Classical Heisenberg spins on the checkerboard lattice, with J₁, J₂, J₃ and J₅

The infinite checkerboard lattice consists of the integer points (x, y) with x + y odd, with metric R² = x² + y². Only symmetries that also keep the grid of points with x and y both even count. Each site has a classical unit vector S in three dimensions, and H = Σ J Sᵢ·Sⱼ, counting each pair once, with couplings labelled by symmetry class.

class | R² | example | pairs per site
1 | 2 | (1,0) to (0,1) | 2
2 | 4 | (−1,0) to (1,0) | 1
3 | 8 | (−1,0) to (1,2) | 2
5 | 16 | (−3,0) to (1,0) | 1

Bound the ground-state energy per site, E₀, for (J₁, J₂, J₃, J₅) = (8, 3, 1, −1), (−5, −3, −1, 1), (4, 4, 1, 3) and (−12, −4, 4, 9).

Decimal bounds are rounded outwards (lower ones down, upper ones up). Gaps come from the printed bounds.

The Luttinger–Tisza method relaxes |S| = 1 on every site to ⟨|S|²⟩ = 1 on average. The energy is then a quadratic form in Fourier modes, so E₀ ≥ min λ(k), where λ is the lowest eigenvalue of Λ = ½ Σ J e^(ik·r), summed over the separations r from one sublattice to another. Here k·r = ux + vy, and the sublattices are those of (0,1) and (1,0). The nonzero upper entries are
Λ₁₁ = J₂ cos 2v + 2J₃ cos 2u cos 2v + J₅ cos 4v
Λ₁₂ = 2J₁ cos u cos v
Λ₂₂ = J₂ cos 2u + 2J₃ cos 2u cos 2v + J₅ cos 4u

Symmetric points of the zone, with some exact eigenvalues, are:
k₁ = (0°, 0°): J₂ + 2J₃ + J₅ − 2J₁, 2J₁ + J₂ + 2J₃ + J₅
k₂ = (90°, 0°): J₅ − J₂ − 2J₃, J₂ − 2J₃ + J₅
k₃ = (90°, 90°): 2J₃ + J₅ − J₂ (×2)

For (8, 3, 1, −1), in terms of each class's mean C = ⟨Sᵢ·Sⱼ⟩, the energy per site is E = 16C₁ + 3C₂ + 2C₃ − C₅ ≥ −22. A squared sum of the spins a, b, c, … of a cluster is never negative, and averaging it over the cluster's symmetry images constrains these means. Brackets give the classes of its pairs. Elaborate squares can do better than simple ones, but are listed only where they match the best bound from λ.
On the straight row a (0,−1), b (1,0), c (2,1) [ab, bc in class 1; ac in 3], ⟨|a + 2b + c|²⟩ = 6 + 8C₁ + 2C₃, so L₁ = 3 + 4C₁ + C₃ ≥ 0.
On the square a (0,−1), b (−1,0), c (1,0), d (0,1) [ab, ac, bd, cd in 1; ad, bc in 2], ⟨|a + b + c + d|²⟩ = 4 + 8C₁ + 4C₂, so L₂ = 1 + 2C₁ + C₂ ≥ 0. So E + 12 = 2L₁ + 3L₂ + 2(1 + C₁) + (1 − C₅) ≥ 0.
In floating point, λ = −12, −6, −2 at the symmetric points. The least found is −12, at k₁.
Collinear spins at azimuth k·r + φ on the site at r (one φ for each sublattice), with k = (0°, 0°), φ = (0°, 180°), all at polar angle 90° (as whenever none is given), have C = (−1, 1, 1, 1) and E = −12. So E₀ = −12. Relative to the size of the upper bound, the gaps were 83% (bonds) and 0 (squares). The lower bound used only ⟨|S|²⟩ = 1, so it holds for every mode. The uniform mode has eigenvalue 20, so at magnetization M, E ≥ −12 + 32M², and a field h ≥ 64, which adds −hM, saturates the spins.

For (−5, −3, −1, 1), E = −10C₁ − 3C₂ − 2C₃ + C₅ ≥ −16.
On (−1,0), (1,0), (0,1) [ac, bc in 1; ab in 2], ⟨|2c − a − b|²⟩ = 6 − 8C₁ + 2C₂, so L₃ = 3 − 4C₁ + C₂ ≥ 0.
On (−1,0), (1,0), (3,0) [ab, bc in 2; ac in 5], ⟨|a − 2b + c|²⟩ = 6 − 8C₂ + 2C₅, so L₄ = 3 − 4C₂ + C₅ ≥ 0. So E + 14 = L₃ + L₄ + 6(1 − C₁) + 2(1 − C₃) ≥ 0.
Here λ = −14, 0, 2 at the symmetric points. The least found is −14, at k₁.
Collinear spins with k = (0°, 0°), φ = (0°, 0°) have C = (1, 1, 1, 1) and E = −14. So E₀ = −14. The gaps were 14% (bonds) and 0 (squares).

For (4, 4, 1, 3), E = 8C₁ + 4C₂ + 2C₃ + 3C₅ ≥ −17.
On a (−2,−1), b (−3,0), c (1,0), d (1,2), e (0,3) [ab, de in 1; cd in a further class 2′, with R² = 4; ac, ce in a further class 4, with R² = 10; bc in 5; ad, be in a further class 6, with R² = 18; ae, bd in a further class 7, with R² = 20], ⟨|a − b − 2c + d + e|²⟩ = 8 + 4C₅ − 4C₂′ − 8C₄, so 2 + C₅ − C₂′ − 2C₄ ≥ 0. On a (−1,0), b (1,0), c (3,0), d (0,1), e (2,1), f (1,2) [ad, bd, be, ce, df, ef in 1; ab, bc in 2; bf, de in 2′; af, cf in 3; ae, cd in 4; ac in 5], ⟨|2a + b + 2c + d + e + f|²⟩ = 12 + 16C₁ + 8C₂ + 8C₃ + 8C₅ + 4C₂′ + 8C₄, so 3 + 4C₁ + 2C₂ + 2C₃ + 2C₅ + C₂′ + 2C₄ ≥ 0. Adding these two cancels C₂′ and C₄ and leaves L₅ = 5 + 4C₁ + 2C₂ + 2C₃ + 3C₅ ≥ 0. So E + 7 = 2L₂ + L₅ ≥ 0.
Here λ = 1, −3, 1 at the symmetric points. The least found is −7, at k = (45°, 45°).
Coplanar spins with k = (45°, 45°), φ = (0°, 180°) have C = (−1/2, 0, 0, −1) and E = −7. So E₀ = −7. The gaps were 143% (bonds) and 0 (squares).

For (−12, −4, 4, 9), E = −24C₁ − 4C₂ + 8C₃ + 9C₅ ≥ −45.
On the sites of L₂, ⟨|b + c − a − d|²⟩ = 4 − 8C₁ + 4C₂, so L₆ = 1 − 2C₁ + C₂ ≥ 0.
On the sites of L₄, L₇ = ⟨|a − b + c|²⟩ = 3 − 4C₂ + 2C₅ ≥ 0.
On the sites of L₁, L₈ = ⟨|a − b + c|²⟩ = 3 − 4C₁ + 2C₃ ≥ 0. So E + 27 = 4L₆ + 2L₇ + 4L₈ + 5(1 + C₅) ≥ 0.
Here λ = −11, −3, 21 at the symmetric points. The least found is −23.4615, at k = (36°, 36°). A grid of N steps along each reciprocal period misses at most B(2π/N)²/8, where B sums bounds on Λ's second derivatives in those phases. With B = 108, the grids N = 8, 64, 8192 (refined only where needed, in interval arithmetic) have the least λ = −21.8937, −23.4537, −23.4615, and so prove E₀ ≥ −30.3, −23.59, −23.4616.
Coplanar spins with k = (36°, 36°), φ = (0°, 0°) have C = (0.654508, 0.309017, 0.095492, −0.809017) and E ≤ −23.4614. So −23.4616 ≤ E₀ ≤ −23.4614. The gaps were 92% (bonds), 15% (squares) and 0.00085% (Luttinger–Tisza, all from the grid and rounding).